Is there a gap in the area-weighted Motzkin chain?

Each site of an infinite chain has the states |0⟩, |u⟩, |d⟩, and H = Σhᵢ, where hᵢ acts on 2 consecutive sites as P₁ + P₂ + P₃, with orthogonal projectors on
P₁: |0u⟩ − 4|u0⟩
P₂: |d0⟩ − 4|0d⟩
P₃: |00⟩ − 4|ud⟩
Bound Δ, the infimum of the positive spectrum over all finite defects and domain walls between zero-energy states.

All bounds are rounded outwards (lower ones down, upper ones up). The percentage width comes from the printed bounds.

The moves conserve the count N(u) − N(d). Up to period 3, the repeating patterns on which no term acts are u and d.

Upper bounds. H maps a finite defect in such patterns only to other shapes and positions of it, and any positive level among these is at least Δ (z is the Bloch phase per step, tried at ±1). A search of hundreds of defects for low levels gave this example:
- …uuu 0 uuu… only hops, in steps of 1. On it 17H = 17 − 4z − 4z⁻¹. At z = 1 this is 9/17.

On 3 sites, h₁+h₂ splits the strings on which it acts into connected classes:
000 0ud u0d ud0: [[2,−4,0,−4], [−4,17,−4,0], [0,−4,32,−4], [−4,0,−4,17]]/17, eigenvalues 0, 1 (×2), 2
00u 0u0 u00 uud udu (and 1 more with this spectrum): [[2,−4,0,0,−4], [−4,17,−4,0,0], [0,−4,17,−4,0], [0,0,−4,16,0], [−4,0,0,0,16]]/17, characteristic polynomial x(289x² − 493x + 200)(289x² − 663x + 370), eigenvalues 0, (29 − √41)/34, (39 − √41)/34, (29 + √41)/34, (39 + √41)/34
0uu u0u uu0 (and 1 more with this spectrum): [[1,−4,0], [−4,17,−4], [0,−4,16]]/17, eigenvalues 0, 13/17, 21/17
0du d0u du0: [[16,−4,0], [−4,2,−4], [0,−4,16]]/17, eigenvalues 0, 16/17, 18/17

A short certificate, checked exactly, is M = {h₁,h₂} + ΣᵢΣ_P aᵢ(P) Pᵢ ≥ 0, where h = ΣP:
projector | a₁, a₂ | 1 − Σa
P₁ | 0.4, 0.26 | 0.34
P₂ | 0.2, 0.46 | 0.34
P₃ | 0.35, 0.31 | 0.34
The anticommutators have total weight 1 at distance 1, as in H², and farther terms commute and have products ≥ 0. So the translates of M add up to at most H² − 0.34H, and Δ ≥ 0.34.

Lower bounds. Let εₘ be the least nonzero level of m consecutive terms with open ends. Terms more than 1 apart commute, so their products are ≥ 0, and ‖h‖ ≤ 1. Squaring the block and adding its translates, as Knabe did, then gives Δ ≥ (mεₘ − 1)/(m − 1). Gosset and Mozgunov's weights j(m + 1 − j) on the terms give (28/27)(ε₆ − 3/28) at m = 6. More flexibly, a semidefinite program makes Σᵢⱼhᵢhⱼ/(m − |i − j|) − γΣhᵢ/m + Y⊗1 − 1⊗Y ≥ 0 on the block, where Y acts on the excited states of m − 1 terms, within each class of strings that they connect. Over all translates Y cancels and only distant products are missing, so H² ≥ γH and Δ ≥ γ.
m | largest matrix | εₘ ≥ | in the class of | Knabe | Gosset–Mozgunov | unknowns in Y | γ | seconds
2 | 5 | 0.6646 | 00u | 0.3292 | 0.3292 | 3 | 0.348 | 0.03
3 | 12 | 0.5712 | 000u | 0.3568 | 0.376 | 35 | 0.447 | 0.06
4 | 30 | 0.5283 | 0000u | 0.371 | 0.390 | 300 | 0.452 | 0.2
5 | 76 | 0.5052 | 00000u | 0.3815 | 0.396 | 2394 | 0.452 | 5
6 | 196 | 0.4913 | 000000u | 0.389 | 0.398 | – | not run | 0.2

What mattered at m = 4. Each version of that inequality is limited by a worst block state (uncertified), whose products at distance 0, 1, … add up to about the best γ, in units of its energy. With Y = 0 it has 14, 36, 36, 14% of its energy on successive terms (averaged over degenerate states), whereas Y forces equal shares.
version | % of its energy in the leading parts of h | products by distance | γ
Y = 0 | P₁: 41, P₂: 41, P₃: 18 | 1.000, −0.631, 0.004, ≈0 | 0.373
no products beyond distance 1 | P₁: 42, P₂: 42, P₃: 16 | 1.000, −0.564 | 0.435
full | P₁: 43, P₂: 43, P₃: 14 | 1.000, −0.552, 0.004, 0.0001 | 0.452

So 0.452 ≤ Δ ≤ 9/17, a width of 15% of the upper bound.